Casimir bounds for spins 3/2 on a fan of 8 triangles

All 10 sites have spin s = 3/2. H = Σ J Sᵢ·Sⱼ over 17 bonds:
J = 3 on 1–2, 2–3, 3–4, 4–5, 5–6, 6–7, 7–8, 8–9
J = 1 on 1–10, 2–10, 3–10, 4–10, 5–10, 6–10, 7–10, 8–10, 9–10
Bound E₀, the lowest of its 1,048,576 energies, by splitting H into solvable pieces.

Bounds are rounded outwards (lower ones down, upper ones up). Gaps, the slack and its shares come from the printed numbers.

If H is a sum of pieces, E₀ is at least the sum of their lowest eigenvalues. S(A) sums the spins on the sites A, so S(A)² = Σ s(s+1) + 2Σ Sᵢ·Sⱼ. Two such spins of sizes a and b, coupled to c (written a ⊗ b → c), have S(A)·S(B) = [c(c+1) − a(a+1) − b(b+1)]/2. Images are under (1 9)(2 8)(3 7)(4 6).

Minimizing each bond, E₀ ≥ −8×3×(3/2)×(3/2 + 1) − 9×(3/2)×(3/2 + 1) = −123.75. That would need S₁₀·S(1…9) = −9×3.75 = −33.75, below its minimum −21.75.

A star is a site with some of its neighbours. A linear program shares the couplings among stars:
  S₁₀·S(1…9) ≥ −(3/2)×(27/2 + 1) = −21.75
  3 S₂·S(1,3) ≥ −3×(3/2)×(3 + 1) = −18; likewise S₈·S(7,9)
  3 S₄·S(3,5) ≥ −3×(3/2)×(3 + 1) = −18; likewise S₆·S(5,7)
So E₀ ≥ −21.75 − 2×18 − 2×18 = −93.75. No weights do better: ⟨Sᵢ·Sⱼ⟩ = −3.75 on 1–2, 3–4, 5–10, 6–7, 8–9; −2.25 on 1–10, 2–3, 2–10, 3–10, 4–5, 4–10, 5–6, 6–10, 7–8, 7–10, 8–10, 9–10 obeys all such inequalities at this energy. But it makes S(1,2,10)² = 11.25 + 2×(−3.75 − 2×2.25) = −5.25, below its minimum 0.75.

Adding triangles:
  S₅·S(4,6,10) ≥ −(3/2)×(9/2 + 1) = −8.25
  0.5 S(1,2,10)² ≥ 0.5×(1/2)×(3/2) = 0.375; likewise S(8,9,10)²
  2 S₂·S(1,3) ≥ −2×(3/2)×(3 + 1) = −12; likewise S₈·S(7,9)
  S₃·S(2,4) ≥ −(3/2)×(3 + 1) = −6; likewise S₇·S(6,8)
  0.5 S(3,4,10)² ≥ 0.5×(1/2)×(3/2) = 0.375; likewise S(6,7,10)²
  S₄·S(3,5) ≥ −(3/2)×(3 + 1) = −6; likewise S₆·S(5,7)
  S₅·S(4,6) ≥ −(3/2)×(3 + 1) = −6
Pairs in several pieces get their full J: 2 + 1 = 3 on 1–2, 2–3; 3×1 = 3 on 3–4, 4–5 (and pairs equivalent by symmetry). Subtract the squares' s(s+1) terms, 6×3.75 = 22.5. So E₀ ≥ −8.25 + 2×0.375 − 2×12 − 2×6 + 2×0.375 − 2×6 − 6 − 22.5 = −83.25. Bicliques such as S(1,3)·S(2,10) gain nothing.

S(A)², S(B)² and S(A)·S(B) commute, so mixed pieces are solvable too, bonded or not:
  S₄·S(1,3,5,10) + 0.25 S(1,3,5,10)² is least at 3/2 ⊗ 3 → 3/2: (−6) + 0.25×12 = −3 [2 images]
  −S₁·S(3,4,5) + 0.5 S(3,4,5)² is least at 3/2 ⊗ 3/2 → 3: −2.25 + 0.5×3.75 = −0.375 [2 images]
  S₂·S(1,3,10) + 0.25 S(1,3,10)² is least at 3/2 ⊗ 5/2 → 1: (−5.25) + 0.25×8.75 = −3.0625 [2 images]
  2 S₂·S(1,3) + 0.5 S(1,3)² is least at 3/2 ⊗ 3 → 3/2: 2×(−6) + 0.5×12 = −6 [2 images]
  −S₃·S(1,5) + 0.25 S(1,5)² is least at 3/2 ⊗ 3 → 9/2: −4.5 + 0.25×12 = −1.5 [2 images]
  S₄·S(3,5) − 0.25 S(3,5)² is least at 3/2 ⊗ 3 → 3/2: (−6) − 0.25×12 = −9 [2 images]
Pairs in several pieces get their full J: 2 + 1 = 3 on 1–2, 2–3; 1 + 2×0.5 − 2×1 = 0 on 1–3; 1 − 1 = 0 on 1–4; 2×0.5 − 1 = 0 on 1–5; 2×0.5 = 1 on 1–10, 3–10, 5–10; 3×1 = 3 on 3–4, 4–5; 1 + 0.5 − 0.5 − 1 = 0 on 3–5 (and pairs equivalent by symmetry). Subtract the squares' s(s+1) terms, 8.5×3.75 = 31.875. So E₀ ≥ −2×3 − 2×0.375 − 2×3.0625 − 2×6 − 2×1.5 − 2×9 − 31.875 = −77.75.

Any state's mean energy bounds E₀ from above. A collinear state with 2, 4, 6, 8, 10 down frustrates 2–10, 4–10, 6–10, 8–10 and gives −8×6.75 − 5×2.25 + 4×2.25 = −56.25. In a coupled state Sᵢ acts as gᵢS(A) (projection theorem), with g = 1 at first. Joining A to B adds the energy K times the product S(A)·S(B), where K = Σ J gᵢgⱼ over the bonds between them:
  Align S(1,3) to 3: g = 1/2.
  Align S(4,10) to 3: g = 1/2, inner bonds 1×2.25 = 2.25.
  Align S(7,9) to 3: g = 1/2.
  S(1,3) with S₂, 3 ⊗ 3/2 → 3/2: product (3.75 − 12 − 3.75)/2 = −6, K = 2×3×(1/2) = 3, energy −18; g scales by (12 − 6)/3.75 = 8/5 and −3/5.
  S(1,2,3) with S(4,10), 3/2 ⊗ 3 → 3/2: product (3.75 − 3.75 − 12)/2 = −6, K = 2×1×(1/2)×(4/5) + 1×(−3/5)×(1/2) + 3×(1/2)×(4/5) = 1.7, energy −10.2; g scales by (3.75 − 6)/3.75 = −3/5 and 8/5.
  S(1,2,3,4,10) with S₆, 3/2 ⊗ 3/2 → 3: product (12 − 3.75 − 3.75)/2 = 2.25, K = 1×(4/5) = 0.8, energy 1.8; g scales by 1/2 and 1/2.
  S(1,2,3,4,6,10) with S₅, 3 ⊗ 3/2 → 3/2: product (3.75 − 12 − 3.75)/2 = −6, K = 3×(2/5) + 3×(1/2) + 1×(2/5) = 3.1, energy −18.6; g scales by (12 − 6)/3.75 = 8/5 and −3/5.
  S(7,9) with S₈, 3 ⊗ 3/2 → 3/2: product (3.75 − 12 − 3.75)/2 = −6, K = 2×3×(1/2) = 3, energy −18; g scales by (12 − 6)/3.75 = 8/5 and −3/5.
  S(1…6,10) with S(7,8,9), 3/2 ⊗ 3/2 → 0: product (0 − 3.75 − 3.75)/2 = −3.75, K = 3×(4/5)×(4/5) + 2×1×(16/25)×(4/5) + 1×(−3/5)×(16/25) = 2.56, energy −9.6.
So E₀ ≤ 2.25 − 2×18 − 10.2 + 1.8 − 18.6 − 9.6 = −70.35, with S = 0.

method | certified E₀ | relative gap to −72.943
17 bonds | ≥ −123.750 | 70%
+ 532 stars | ≥ −93.750 | 29%
+ 8 triangles | ≥ −83.250 | 14%
+ 7 bicliques | ≥ −83.250 | 14%
12 pieces as above | ≥ −77.750 | 6.6%
best mixed pieces found (1 s) | ≥ −76.360 | 4.7%
SDP, ⟨O†O⟩ ≥ 0 for O linear in the spins (25 moments, <0.1 s) | ≥ −93.751 | 29%
SDP, O quadratic (560 moments, 0.4 s) | ≥ −73.358 | 0.57%
collinear | ≤ −56.250 | 23%
coupled | ≤ −70.350 | 3.6%
matrix-product state (74 multiplets kept, S = 0, 0.8 s) | ≤ −72.943 | 0

Uncertified ⟨Sᵢ·Sⱼ⟩, averaged over images, in the matrix-product state (coupled state in brackets): −3.16 (−3.00) on 1–2, −2.49 (−2.16) on 1–10, −2.70 (−3.00) on 2–3, 1.87 (1.62) on 2–10, −2.87 (−2.40) on 3–4, −2.13 (−2.16) on 3–10, −2.81 (−2.70) on 4–5, 1.90 (2.03) on 4–10, −2.07 (−2.40) on 5–10. The last split's slack, −72.943 + 77.75 = 4.807, divides among its pieces by how far their means in that state (from unrounded correlations) exceed their minima:
piece | mean | minimum | share with images
S₂·S(1,3,10) + 0.25 S(1,3,10)² | −2.44 | −3.0625 | 26%
S₄·S(1,3,5,10) + 0.25 S(1,3,5,10)² | −2.46 | −3 | 22%
S₄·S(3,5) − 0.25 S(3,5)² | −8.51 | −9 | 20%
−S₁·S(3,4,5) + 0.5 S(3,4,5)² | 0.08 | −0.375 | 19%
−S₃·S(1,5) + 0.25 S(1,5)² | −1.32 | −1.5 | 7%
2 S₂·S(1,3) + 0.5 S(1,3)² | −5.885 | −6 | 5%
Rounding makes the shares total 99%.